Is there a gap in a qubit chain with the move 011 ↔ 110?

Each site of an infinite chain has the states |0⟩, |1⟩, and H = Σhᵢ, where hᵢ acts on 3 consecutive sites as P₁ + (1/2)P₂, with orthogonal projectors on
P₁: 2|011⟩ − 3|110⟩
P₂: the span of |010⟩, |100⟩, |111⟩
Bound Δ, the infimum of the positive spectrum over all finite defects and domain walls between zero-energy states.

All bounds are rounded outwards (lower ones down, upper ones up). The percentage width comes from the printed bounds, as does the percentage after “at least”, which is rounded down.

The moves conserve the count N(1). Up to period 3, the repeating pattern on which no term acts is 0.

Upper bounds. H maps a finite defect in such patterns only to other shapes and positions of it, and any positive level among these is at least Δ (z is the Bloch phase per step, tried at ±1). A search of hundreds of defects for low levels gave these examples:
- …000 1 000… cannot move. On it H = 1.
- …000 11 000… only hops, in steps of 1. On it 26H = 39 − 12z − 12z⁻¹. At z = 1 this is 15/26.

On 4 sites, h₁+h₂ splits the strings on which it acts into connected classes:
0010 (and 4 more with this spectrum): 1/2
0011 0110 1100: [[8,−12,0], [−12,26,−12], [0,−12,31]]/26, characteristic polynomial 338x³ − 845x² + 487x − 16, eigenvalues 0.0349, 0.827, 1.64
0100 (and 1 more with this spectrum): 1
0111 1101: [[21,−12], [−12,18]]/26, characteristic polynomial 26x² − 39x + 9, eigenvalues (39 − 3√65)/52, (39 + 3√65)/52
1011 1110: [[8,−12], [−12,31]]/26, characteristic polynomial 26x² − 39x + 4, eigenvalues (39 − √1105)/52, (39 + √1105)/52

On 5 sites, h₁+h₂+h₃ has these classes:
00010 (and 4 more with this spectrum): 1/2
00011 00110 01100 11000: [[8,−12,0,0], [−12,26,−12,0], [0,−12,39,−12], [0,0,−12,31]]/26, characteristic polynomial 676x⁴ − 2704x³ + 3365x² − 1349x + 48, eigenvalues 0.0393, 0.742, 1.21, 2.00
00100 (and 5 more with this spectrum): 1
00111 01101 11001: [[21,−12,0], [−12,26,−12], [0,−12,31]]/26, characteristic polynomial (x − 1)(676x² − 1352x + 363), eigenvalues (26 − √313)/26, 1, (26 + √313)/26
01011 01110 11010: [[21,−12,0], [−12,39,−12], [0,−12,31]]/26, eigenvalues 1/2, 27/26, 51/26
01111 11011 11110: [[17,−6,0], [−6,13,−6], [0,−6,22]]/13, eigenvalues 7/13, 19/13, 2
10011 10110 11100: [[21,−12,0], [−12,26,−12], [0,−12,44]]/26, characteristic polynomial 338x³ − 1183x² + 1163x − 282, eigenvalues 0.362, 1.17, 1.97
10111 11101: [[21,−12], [−12,31]]/26, eigenvalues 1/2, 3/2
11111: 3/2

A short certificate, checked exactly, is M = 0.6{h₁,h₂} + 0.3{h₂,h₃} + 0.1{h₃,h₄} + 0.8{h₁,h₃} + 0.2{h₂,h₄} + {h₁,h₄} + ΣᵢΣ_P aᵢ(P) g(P) Pᵢ ≥ 0, where h = Σg(P) P:
projector | g | a₁, a₂, a₃, a₄ | g − Σa
P₁ | 1 | −0.2, 0.2, 0.4, 0.15 | 0.45
P₂ | 1/2 | 0.01, 0, 0.01, 0.03 | 0.45
The anticommutators have total weight 1 at each distance up to 3, as in H², and farther terms commute and have products ≥ 0. So the translates of M add up to at most H² − 0.45H, and Δ ≥ 0.45.

Lower bounds. Let εₘ be the least nonzero level of m consecutive terms with open ends. Terms more than 2 apart commute, so their products are ≥ 0, and ‖h‖ ≤ 1. Squaring the block and adding its translates, as Knabe did, then gives Δ ≥ (mεₘ − 2²)/(m − 2), which no length below makes positive. More flexibly, a semidefinite program makes Σᵢⱼhᵢhⱼ/(m − |i − j|) − γΣhᵢ/m + Y⊗1 − 1⊗Y ≥ 0 on the block, where Y acts on the excited states of m − 1 terms, within each class of strings that they connect. Over all translates Y cancels and only distant products are missing, so H² ≥ γH and Δ ≥ γ.
m | largest matrix | εₘ ≥ | in the class of | unknowns in Y | γ | seconds
3 | 4 | 0.0393 | 00011 | 19 | 0.386 | 0.1
4 | 6 | 0.0398 | 000011 | 49 | 0.576923 | 0.2
5 | 10 | 0.0399 | 0000011 | – | not run | 0.05
6 | 15 | 0.0399 | 00000011 | – | not run | 0.08
7 | 21 | 0.0399 | 000000011 | – | not run | 0.1
8 | 35 | 0.0399 | 0000000011 | – | not run | 0.2
9 | 56 | 0.0399 | 00000000011 | – | not run | 0.4

What mattered at m = 4. Each version of that inequality is limited by a worst block state (uncertified), whose products at distance 0, 1, … add up to about the best γ, in units of its energy. With Y = 0 it has <1, 5, 51, 44% of its energy on successive terms, whereas Y forces equal shares.
version | % of its energy in the leading parts of h | products by distance | γ
Y = 0 | P₁: 64, P₂: 36 | 0.818, −1.140, 0.179, ≈0 | none
no products beyond distance 2 | P₂: 55, P₁: 45 | 0.725, −0.099, −0.240 | 0.386
full | P₂: 87, P₁: 13 | 0.567, 0.277, −0.267, ≈0 | 0.576923

So 0.576923 ≤ Δ ≤ 15/26, a width of under 0.001% of the upper bound. The level ε₉ ≤ 0.0400, with ≈0, ≈0, ≈0, ≈0, <1, 1, 6, 45, 48% of its energy on successive terms, lies at least 93% below Δ: the ends put it inside the bulk gap.